A Delsarte–Yudin test of an eigenspace embedding of the dual polar graph of O⁺(6, 3) as a ground state of 1/r⁴ on S³⁸

N = 80 classical particles lie on the unit sphere in ℝ³⁹, and r is the chord between two. The energy E sums 1/r⁴ over all 3160 pairs, and E₀ is its minimum. The candidate is the vertices of the dual polar graph of O⁺(6, 3), which is distance-regular with intersection array {13, 12, 9; 1, 4, 13}, projected on the eigenspace 3 of its adjacency matrix and normalized.

Bounds are rounded outwards (lower ones down, upper ones up). Unlike other decimals, differences from a bound (also as percentages) use its printed value.

A vertex has 13, 39, 27 others at graph distances 1, 2, 3. The eigenvalue equation for the inner products t_i at distance i reads 13t₁ = 3, 1 + 12t₂ = 3t₁, 4t₁ + 9t₃ = 3t₂, so they are 3/13, −1/39, −1/9. Their squares sum to 80/39 over all vertices, which confirms the dimension 80/(80/39) = 39.

With t = x·y = 1 − r²/2, a pair has f(t) = 1/(2 − 2t)². The zonal polynomials of S³⁸ are P₁ = t, P₂ = (39t² − 1)/38, P₃ = (41t³ − 3t)/38, P₄ = (1763t⁴ − 246t² + 3)/1520, P₅ = (387t⁵ − 86t³ + 3t)/304, … Decimals are calculated from unrounded values, and then rounded.
t | partners n | f | P₂ | P₃ | P₄ | P₅
−1/9 | 27 | 81/400 | −7/513 | 101/13851 | 1/6561 | −91/124659
−1/39 | 39 | 1521/6400 | −1/39 | 119/59319 | 4321/2313441 | −0.00024828
3/13 | 13 | 169/400 | 7/247 | −207/41743 | −1821/542659 | −2583/7054567
So E/N = ½ Σ n f = 129463/12800. The candidate's structure factors S_k = 1 + Σ n P_k are S₁ = 0, S₂ = 0, S₃ = 104960/86697, S₄ = 1.0333, S₅ = 0.96585, so it's a 2-design. Any configuration's S_k are sums of squares, and for h = Σ c_k P_k,
2E/N = 80c₀ − h(1) + Σ n (f − h) + Σ_(k≥1) c_k S_k.
A bound needs h ≤ f and c₁, c₂, … ≥ 0.

Interpolating f at its own −1/9, −1/9, −1/39, −1/39, 3/13, 3/13 gives Newton coefficients 81/400, 729/2000, 350649/640000, 369603/512000, 1.26377, 2.06583, and h = 0.271706 + 0.589744 P₁ + 0.912281 P₂ + 1.34077 P₃ + 1.1657 P₄ + 1.62277 P₅. It proves E₀/N ≥ 7.916, and misses the candidate by (c₃S₃ + c₄S₄ + c₅S₅)/2 ≈ 2.20.

In an ideal 3-design, the 79 partners would have Σt = −1, Σt² = 41/39, Σt³ = −1. Gauss quadrature puts them at the roots of 780t² + 741t − 1, that is at −0.9513, 0.0013, with weights 1.16, 77.84. Let h touch f nearby. The divided differences of f at −14/15, −14/15, 0, 0 are
order 0: 225/3364, 225/3364, 1/4, 1/4
order 1: 3375/48778, 165/841, 1/2
order 2: 13275/97556, 1095/3364
order 3: 4950/24389
Newton's products expand as
t + 14/15 = 14/15 + P₁
(t + 14/15)² = 2623/2925 + (28/15) P₁ + (38/39) P₂
(t + 14/15)²t = 28/585 + (8711/9225) P₁ + (1064/585) P₂ + (38/41) P₃
So h = 166901/634114 + 0.514851 P₁ + (318155/634114) P₂ + (188100/999949) P₃. The slack f − h = (225/97556)(t + 14/15)²t²(117 − 88t)/(1 − t)² is nonnegative on [−1, 1). Hence E₀/N ≥ (80c₀ − h(1))/2 = (80 × 166901/634114 − 2469/1682)/2, and
9.794 ≤ E₀/N ≤ 10.115.

These bounds differ by 0.321, which is 51% of the 0.632 saved over random positions. Of the slack, 8.3% comes from t = −1/9, 0.9% from t = −1/39, 55.2% from t = 3/13 and 35.6% from S₃. The candidate is not a ground state: numerical descent reaches a verified E/N ≤ 9.801, which is below the candidate's E/N by 0.313, or 98% of the gap. So 9.794 ≤ E₀/N ≤ 9.801.

Lower degrees give 9.62 (degree 1, contacts at −0.013) and 9.78 (degree 2, contacts at −1, 0.001).